Two protons and four neutrons in the 0d5/2 shell with an attraction in J = 2 pairs alone: bounds on the lowest I = 6, T = 1 level

Two protons and four neutrons occupy one j = 5/2 orbit, a finite basis of 12 states. In MeV,
H = −n₂,
where n_J counts the pairs of angular momentum J = 0, …, 5 (isospin 1 for even J, 0 for odd). The lowest level thus has as many J = 2 pairs as its quantum numbers permit. Bound E, the lowest of the three levels with total spin I = 6 and isospin T = 1.

Bounds are rounded outwards (lower ones down, upper ones up). Gaps and percentages come from the printed numbers.

⟨H⟩ depends only on the mean n_J ≥ 0, so minimizing it under any conditions that every state obeys bounds E from below. There are 6·5/2 = 15 pairs, so E ≥ 15·(−1) = −15. Written as a sum over pairs, T² fixes Y = n₀ + n₂ + n₄ at T(T + 1)/2 + 3·6·4/8 = 10. Likewise I² fixes X = 2 n₁ + 6 n₂ + 12 n₃ + 20 n₄ + 30 n₅ at I(I + 1) + 6·4·j(j + 1) = 42 + 210 = 252. These sum rules give −7.00, at n₂ = 7, n₄ = 3 and n₅ = 5.

The square of the rank-k multipole operator (k = 2, …, 5) can't be negative. Recoupled into pairs, it is G_k = 6 + 2 Σ R_k(J) n_J ≥ 0, with R_k(J) = −6(−1)^J{5/2 5/2 J; 5/2 5/2 k} (a 6j symbol). The isovector one (k ≥ 1) is G′_k = 18 + 2 (Σ_(J even) − 3 Σ_(J odd)) R_k(J) n_J ≥ 0. The SO(5) quasi-spin Casimir gives n₀ = [(6 − v)(12 − v)/4 + t(t + 1) − 2]/6 at seniority v and reduced isospin t. State counting allows (v, t) = (4, 1) and (4, 0), with n₀ = 2/3 and 1/3, so 1/3 ≤ n₀ ≤ 2/3.

Of these 11 inequalities the minimum violates three. Each step imposes the violated one that raises the bound most. Bounds come from the unrounded minima.
1. G′₁ = 18 − (70 n₀ − 186 n₁ + 46 n₂ − 66 n₃ − 10 n₄ + 150 n₅)/35 is −11.8 there. Imposing G′₁ ≥ 0 gives E ≥ −5.17, at n₁ ≈ 0.920, n₂ = 289/56, n₄ = 271/56 and n₅ ≈ 4.08. In its place, G₄ (which was −1.8) would give −6.24 and n₀ ≥ 1/3 would give −6.53.
2. Imposing n₀ ≥ 1/3 gives E ≥ −4.69, at n₀ = 1/3, n₁ ≈ 0.920, n₂ ≈ 4.68, n₄ = 279/56 and n₅ ≈ 4.08. In its place, G₄ (which was −0.84) would give no gain.
Now all 11 hold. The linear program's multipliers give a certificate, in which no term after the first is negative in this sector. Using Σ n_J = 15,
H = −787/168 + (5/32) G′₁ + (10/7) (n₀ − 1/3) − (5/28) (Y − 10) + (3/56) (X − 252) ≥ −787/168.
Leaving out one group at a time, the linear program falls to −6.24 without the G′_k and to −5.17 without seniority, and can spare the even-rank G_k or the odd-rank G_k.

Trial states in this sector bound E from above. One of greatest G₂, with n_J ≈ 0.67, 0.71, 3.40, 0.94, 5.93, 3.34, gives E ≤ −3.40. The best I = 6, T = 1 vector in 5 determinants (5 ms), with n_J ≈ 0.33, 0.37, 3.80, 1.54, 5.86, 3.09, gives E ≤ −3.80. The best vector's excess of 0.89 MeV over −4.69 comes from the certificate's terms (multiplier times value in the unrounded state), led by (5/32)·5.64 for G′₁ (99%). The other 1% is rounding.

For O of the form a†a†a† (T1) or a†a†a (T2), the three-body terms of O†O + OO† ≥ 0 cancel, which leaves 25 matrix conditions on the n_J, of size ≤ 6. Step 2 violates ten, above all T1 at rank 5/2 and isospin 1/2. That one implies 169 n₀ − 31 n₁ − 20 n₂ + 166 n₃ − 7 n₄ − 24 n₅ ≥ 0, where step 2 has −199, and this cut alone gains nothing. With all 25, a minimum (uncertified) has n_J ≈ 0.33, 0.31, 4.23, 1.30, 5.43, 3.39.
conditions | E ≥ | gap | time
sum rules | −7.00 | 320% | <1 ms
linear program | −4.69 | 89% | <1 ms
+ T1 | −4.46 | 66% | 10 ms
+ T2 | −4.24 | 44% | 30 ms
Gaps to the upper bound are shares of the 1 MeV spread of the pair energies. So −4.24 ≤ E ≤ −3.80 MeV, with the lower bound from the T2 row, whose own certificate isn't printed.

Adding ⟨H⟩ ≤ −3.8 and extremizing each n_J encloses its mean in the true lowest state.
J | linear program | + T1, T2
0 | 0.33 to 0.67 | 0.33 to 0.67
1 | 0.00 to 1.37 | 0.20 to 0.71
2 | 3.80 to 4.69 | 3.80 to 4.24
3 | 0.00 to 2.12 | 0.75 to 1.81
4 | 4.98 to 5.87 | 5.37 to 5.87
5 | 2.88 to 4.09 | 2.99 to 3.59